39 spin-polarized electrons in a three-dimensional parabolic dot

N = 39 spin-polarized electrons have H = Σ½(pᵢ² + rᵢ²) + ΣV(rᵢⱼ) on ℝ³, in oscillator units, with V = 10/r for each of 741 pair distances r. This is Hooke's atom with ω = 1/100 in atomic units. E is the ground-state energy.

Bounds are rounded outwards (lower ones down, upper ones up), and the constants in the tangent bound in the safe direction. Gaps come from the printed numbers.

Filling shells gives 1 × 1.5 + 3 × 2.5 + 6 × 3.5 + 10 × 4.5 + 15 × 5.5 + 4 × 6.5 = 183.5 for V = 0, of which 182 is internal. Keeping fractions x of the internal kinetic energy and y of the trap leaves 182√(xy).

Tangent: convexity in r² gives 1/r ≥ 3/(2 × 7.4) − r²/(2 × 7.4³). Over 741 pairs that uses 39 × 10/7.4³ ≤ 0.962431 of the trap, so E ≥ 1.5 + 182√0.037569 + 11115/7.4, at least 1538.80.

Pairs: give them 0.8 of the kinetic energy and 0.99 of the trap, as 1.6p²/39 + 0.99r²/78 + 10/r each. Its levels are certified to be at least 2.0874 in odd states. So E ≥ 1.5 + 182√(0.2 × 0.01) + 741 × 2.0874 ≥ 1556.40. Giving them everything, as Hall and Post do, yields 1557.30, which is better.

Onsager: centre a countercharge 39 on the centre of mass, ρ = 0, filling a ball of radius 7.35. Its potential is at least 58.5(1 − ρ²/162.0675)/7.35, and its self-energy is 912.6/7.35. Spreading each electron in a ball of radius 7.35/∛39 costs at most 0.9∛39/7.35. As field energy is positive, ΣV + 0.98221 × ½Σρᵢ² ≥ 10 × (186.245 − 16.195) up to rounding, so E ≥ 1.5 + 182√0.01779 + 1700.500, at least 1726.27.

From above, average the C(21, 4) determinants of least quanta at internal frequency Ω. By relative quanta q, with 1/r in units of √(Ω/2π):
q | pairs | ⟨1/r⟩ | product
1 | 27903/128 | 4/3 | 290.6563
3 | 8745/32 | 1 | 273.2813
5 | 11529/64 | 5/6 | 150.1172
7 | 2037/32 | 35/48 | 46.4160
9 | 759/128 | 21/32 | 3.8914
The sum is 764.3622, so the energy is 1.5 + 91(Ω + 1/Ω) + 3049.3640√Ω, and Ω = 0.15 gives E ≤ 1802.84.

Relative to the shift 1802.84 − 183.5, the gaps are 16% for the tangent, 15% for pairs and 4.7% for Onsager, so 1726.27 ≤ E ≤ 1802.84.

For other N:
N | free | tangent point | tangent bound | radius | Onsager | Ω | upper
19 | 70.5 | 5.85 | 455.53 | 5.85 | 494.46 | 0.19 | 526.51
38 | 177 | 7.3 | 1472.73 | 7.3 | 1650.98 | 0.15 | 1724.71
40 | 190 | 7.45 | 1606.02 | 7.45 | 1803.17 | 0.15 | 1882.33
78 | 459 | 9.25 | 4926.26 | 9.25 | 5651.84 | 0.12 | 5825.13